Is there a bond in the 7iπ state of NeH¹⁰⁺?

An electron in ℝ³ has H = −½Δ − 10/r_A − 1/r_B in atomic units, with A and B fixed R apart. In ξ = (r_A+r_B)/R and η = (r_B−r_A)/R, the level that becomes 7i in the united atom, 7iπ, has axial angular momentum m = 1, no node in ξ and 5 nodes in η. With its energy E(R), does W = E + 10/R have a well, or dip under its limit at infinite R?

Bounds are rounded outwards (lower ones down, upper ones up), with distances after "good to" rounded up. The percentage and the limit on t come from the printed numbers, and are rounded down.

The levels 2pπ, 3dπ, … differ only in η nodes and never cross. At large R the first 5 go to A's n = 2 to 6, so 7iπ ends at −50/49 on A, with n = 7 and parabolic numbers n₁ = 0, n₂ = 5. There W ≈ −50/49 + 9/R − 21/(4R²) − 2499/(100R³) (uncertified), which repels at long range through the charges 1 and 9 of the fragments.

With E = −2p²/R², 2r_Ar_B(H−E) is the sum of X = −∂(ξ²−1)∂ + 1/(ξ²−1) + p²(ξ²−1) − 11Rξ on ξ > 1 and Y = −∂(1−η²)∂ + 1/(1−η²) + p²(1−η²) − 9Rη on |η| < 1. X's lowest eigenvalue α and Y's sixth β grow with p and cancel at the level, so 7iπ lies above a trial energy exactly when α + β > 0 there. On Laguerre and Legendre series, X and Y are diagonal plus a sum of squares. Dropping the squares beyond a cut gives exact floors under α and β, and zeroing the coefficients beyond it gives ceilings. At R = 9.3, cuts at N Laguerre and L Legendre terms give:
N | L | W ≥ | W ≤ | above −50/49?
2 | 7 | −3.966 | 0.197 | undecided
2 | 9 | −1.162 | −0.005 | undecided
2 | 11 | −0.595 | −0.108 | yes
3 | 13 | −0.208 | −0.157 | yes
3 | 15 | −0.170 | −0.165 | yes

By the virial theorem the product RE falls as R grows, with slope −⟨−½Δ⟩. So a floor under E at R keeps W ≥ −50/49 inwards as far as (RE + 10)/(−50/49). From R = 60:
E(60) ≥ −1.04, so RW ≥ 60×(−1.04) + 10 = −52.4, good to 51.4.
E(51.4) ≥ −1.05, so RW ≥ 51.4×(−1.05) + 10 = −43.97, good to 43.1.
E(43.1) ≥ −1.05, so RW ≥ 43.1×(−1.05) + 10 = −35.255, good to 34.6.
E(34.6) ≥ −1.06, so RW ≥ 34.6×(−1.06) + 10 = −26.676, good to 26.2.
E(26.2) ≥ −1.07, so RW ≥ 26.2×(−1.07) + 10 = −18.034, good to 17.7.
E(17.7) ≥ −1.1, so RW ≥ 17.7×(−1.1) + 10 = −9.47, good to 9.3.
E(9.3) ≥ −1.25, so RW ≥ 9.3×(−1.25) + 10 = −1.625, good to 1.6.
E(1.6) ≥ −1.25, so RW ≥ 1.6×(−1.25) + 10 = 8, which isn't negative.
These 8 steps (0.2 s) prove W ≥ −50/49 for all R ≤ 60. They exclude neither a well above −50/49 nor one beyond 60. The 9/R alone would allow steps of 9/(50/49) ≈ 8.82; the first is 8.6, and the shortest but the last 7.7.

At R = 9.3, E ≤ −1.2409 lies at least 0.22 under −50/49, which is at least 20.4% of the repulsion 10/9.3. Multiplying both charges by t and dividing R by t multiplies E by t² and the repulsion by t³, so 7iπ would dip under its limit for t < 0.204.